Lehmann's and Ritz's bounds from two functions for a quartic potential in four dimensions

A particle in four dimensions has H = −∇² + V with V = r⁴/2 (ħ²/2m = 1). E₀ < E₁ < … are its levels with angular momentum ℓ = 1. Enclose E₀ and E₁ with 2 × 2 matrices.

Bounds, including those on roots, are rounded outwards (lower ones down, upper ones up). Percentage gaps come from the rounded numbers as printed.

Writing ψ = rYf(r), with Y a spherical harmonic, makes f a radial function in 6 dimensions, with ∇²f = f″ + 5f′/r and weight r⁵.

The harmonic potential V₀ = 4r² has levels eₙ = 2(4n + 6). Since
  V − V₀ + 8 = r⁴/2 − 4r² + 8 = (1/2)(r² − 4)² ≥ 0
min–max gives E₂ ≥ 28 − 8 = 20.

Put K = H − 20, and take χ₁ = φ = e^(−r²) and χ₂ = r²φ. Then Kχ₁ = (r⁴/2 − 4r² − 8)φ and Kχ₂ = (r⁶/2 − 4r⁴ − 12)φ. Averaging over the normalized φ², ⟨rⁿ⁺²⟩/⟨rⁿ⟩ = (n + 6)/4, so ⟨r²⟩ = 3/2, ⟨r⁴⟩ = 3, ⟨r⁶⟩ = 15/2, ⟨r⁸⟩ = 45/2, ⟨r¹⁰⟩ = 315/4 and ⟨r¹²⟩ = 315. Then
  A₁₁ = (χ₁, Kχ₁) = ⟨r⁴/2 − 4r² − 8⟩ = 3/2 − 6 − 8 = −25/2
  A₁₂ = (χ₁, Kχ₂) = ⟨r⁶/2 − 4r⁴ − 12⟩ = 15/4 − 12 − 12 = −81/4
  A₂₂ = (χ₂, Kχ₂) = ⟨r⁸/2 − 4r⁶ − 12r²⟩ = 45/4 − 30 − 18 = −147/4
  B₁₁ = (Kχ₁, Kχ₁) = ⟨r⁸/4 − 4r⁶ + 8r⁴ + 64r² + 64⟩ = 45/8 − 30 + 24 + 96 + 64 = 1277/8
  B₁₂ = (Kχ₁, Kχ₂) = ⟨r¹⁰/4 − 4r⁸ + 12r⁶ + 26r⁴ + 48r² + 96⟩ = 315/16 − 90 + 90 + 78 + 72 + 96 = 4251/16
  B₂₂ = (Kχ₂, Kχ₂) = ⟨r¹²/4 − 4r¹⁰ + 16r⁸ − 12r⁶ + 96r⁴ + 144⟩ = 315/4 − 315 + 360 − 90 + 288 + 144 = 1863/4
and the overlaps are S = [[1, 3/2], [3/2, 3]]. A is negative definite, with determinant 789/16.

Write E = 20 − s. Ritz's det(A + sS) = 0 is 4s² − 72s + 263 = 0, with roots of at least 12.9051 and 5.0948. Lehmann's det(B + sA) = 0 is 4208s² − 79168s + 320469 = 0, with roots of at most 12.9185 and 5.8953. The latter is Ritz's method for 1/K on the vectors Kχ, and gives lower bounds on E₀ and E₁, since K has no third negative level.

So 7.0815 ≤ E₀ ≤ 7.0949 and 14.1047 ≤ E₁ ≤ 14.9052, gaps of 0.18% and 11% of the numerical spacing. The uncertified numerical values are 7.08622 and 14.53287.